Band minimum with Rashba spin–orbit coupling, in an oblique lattice with plane group p2

A spin-½ particle in the infinite plane has H = p² + 1.5 p₁σy − 1.5 p₂σx + V, where p₁ and p₂ are the components of −i∇ along ∇x and across it (on the side of ∇y), and

V = 0.5 C₁ − 0.2 C₂ + 0.3 C₃
C₁ = cos x
C₂ = cos y
C₃ = cos(x − y)

The coordinates are the phases bᵢ·r of the cell's reciprocal basis, so ∇² = ∂x² + 0.5∂x∂y + 2∂y², with energies in units of ħ²b₁²/2m. Reciprocal vectors G = (h, j) have integer entries, and |G|² = h² + 0.5hj + 2j². Bound its least energy E₁ over all Bloch vectors. Γ is the point k = 0.

Bounds are rounded outwards (lower ones down, upper ones up), and squared distances are rounded up. Percentages come from the printed numbers.

Term by term, V ≥ v = −(0.5×1 + 0.2×1 + 0.3×1) = −1. First bound E₀, the least energy of p² + V, whose eigenfunction is positive and so fully symmetric.

function | t = p² | mean square
f₁ = 1 | 0 | 1
f₂ = cos x | 1 | 1/2
f₃ = cos y | 2 | 1/2
f₄ = cos(x − y) | 2.5 | 1/2
f₅ = cos(x + y) | 3.5 | 1/2
f₆ = cos 2x | 4 | 1/2
f₇ = cos(2x − y) | 5 | 1/2

C₁f₁ = f₂
C₂f₁ = f₃
C₃f₁ = f₄
Vf₁ = 0.5 f₂ − 0.2 f₃ + 0.3 f₄
C₁f₂ = (1/2) f₁ + (1/2) f₆
C₂f₂ = (1/2) f₄ + (1/2) f₅
C₃f₂ = (1/2) f₃ + (1/2) f₇
Vf₂ = 0.25 f₁ + 0.15 f₃ − 0.1 f₄ − 0.1 f₅ + 0.25 f₆ + 0.15 f₇

Orthogonal to f₁ and f₂, p² + V ≥ t + v ≥ 2 − 1 = 1. So E = −0.176 is a lower bound if the Schur complement of p² + V − E on f₁ and f₂ is nonnegative. Each other function lowers that by at most the product of its couplings over t + v − E, which leaves [[a, b], [b, c]], with
a = 0.176 − 0.02/1.176 − 0.045/1.676 ≥ 0.1321
c = 0.588 − 0.01125/1.176 − 0.005/1.676 − 0.005/2.676 − 0.03125/3.176 − 0.01125/4.176 ≥ 0.561
|b| = |0.25 + 0.015/1.176 + 0.015/1.676| ≤ 0.2718
As a > 0 and ac ≥ b², E₀ ≥ −0.176. From above, f₁ + u f₂ has energy (0.5 u + 0.5 u²)/(1 + 0.5 u²), and u = −0.45 gives E₀ ≤ −0.112. More functions give −0.1557 ≤ E₀ ≤ −0.1556.

Without V the least energy is min [p² − 1.5 |p|] = −0.5625, so E₁ ≥ −1.563. Multiplying the minimizing spinor plane wave by that eigenfunction gives E₁ ≤ E₀ − 0.5625 ≤ −0.718. Completing squares, H = (p₁ + 0.75σy)² + (p₂ − 0.75σx)² − 1.125 + V. A gauge field, even a matrix one, can't bring the kinetic energy below that of the spinor's modulus, so this diamagnetic inequality gives E₁ ≥ E₀ − 1.125 ≥ −1.281. Or give a share s of p² to the spin terms and the rest to V, and add the two parts' least energies. These rows include the best of s = 0.1, 0.2, …, 0.9:

s | spin part ≥ | lattice part ≥ | E₁ ≥
0.6 | −0.938 | −0.331 | −1.269
0.8 | −0.704 | −0.487 | −1.191

V's symmetries, with the spin turned to match, and time reversal leave 1/2 of the zone, a polygon with corners (4/31, −16/31), (−4/31, 16/31), (19/31, −14/31), (12/31, 14/31) and (12/31, −17/31). Keep 78 spinor waves, and use H ≥ p² − 1.5 |p| − 1 on the rest, with |p| ≥ |G| − max |k|, in a Schur complement at energy 0.7, to get a lower matrix. Cut the domain into cells, and let μ be the lower matrix's least eigenvalue at k, which is at most the lowest band there. For any point c, μ − |k − c|² is concave in k, so its least value at the corners bounds the whole cell. With rounded entries, eight triangles give E₁ ≥ −0.996:

corners | μ there | c | squared distance to c | least difference
(0, 0), (−4/31, 16/31), (6/31, 7/31) | −0.748, −0.880, −0.836 | (−0.08, 0.32) | 0.199, 0.075, 0.080 | −0.955
(4/31, −16/31), (0, 0), (8/31, −1/31) | −0.880, −0.748, −0.778 | (0.18, −0.32) | 0.085, 0.209, 0.183 | −0.965
(4/31, −16/31), (19/31, −14/31), (8/31, −1/31) | −0.880, −0.889, −0.778 | (0.32, −0.36) | 0.101, 0.090, 0.209 | −0.987
(4/31, −16/31), (19/31, −14/31), (12/31, −17/31) | −0.880, −0.889, −0.889 | (0.38, −0.48) | 0.071, 0.060, 0.010 | −0.951
(6/31, 7/31), (−4/31, 16/31), (12/31, 14/31) | −0.836, −0.880, −0.889 | (0.14, 0.47) | 0.116, 0.071, 0.060 | −0.952
(8/31, −1/31), (0, 0), (12/31, 14/31) | −0.778, −0.748, −0.889 | (0.24, 0.28) | 0.193, 0.248, 0.094 | −0.996
(8/31, −1/31), (1/2, 0), (12/31, 14/31) | −0.778, −0.751, −0.889 | (0.34, 0.26) | 0.190, 0.140, 0.081 | −0.970
(8/31, −1/31), (19/31, −14/31), (1/2, 0) | −0.778, −0.889, −0.751 | (0.48, −0.3) | 0.163, 0.054, 0.184 | −0.943

Ritz's value at (12/31, −17/31) gives E₁ ≤ −0.88857. The slack is the distance to the best upper bound, as a share of E₀ − E₁ ≈ 0.733. Now bisect the worst cell repeatedly, each half keeping its parent's bound if that is better. Here the corner values and distances aren't rounded.

method | E₁ ≥ | slack | time
diamagnetic | −1.281 | 54% | –
sharing, s = 0.8 | −1.191 | 41% | –
three triangles | −1.415 | 72% | 14 ms
eight triangles | −0.988 | 14% | 55 ms
30 triangles | −0.903 | 2.0% | 0.2 s
120 triangles | −0.88877 | 0.027% | 0.9 s

So −0.88877 ≤ E₁ ≤ −0.88857. At Γ the band is at least −0.748, so the minimum isn't there. The spin terms gain between 1.30 and 1.31 times what they do without V. At other couplings:

spin–orbit terms times | E₀ − E₁ | without V | a near-best k
0.5 | [0.196, 0.198] | 0.141 | (0.55, −0.21)
1 | [0.732, 0.734] | 0.563 | (0.39, −0.55)
1.5 | [1.518, 1.519] | 1.266 | (0.17, −0.29)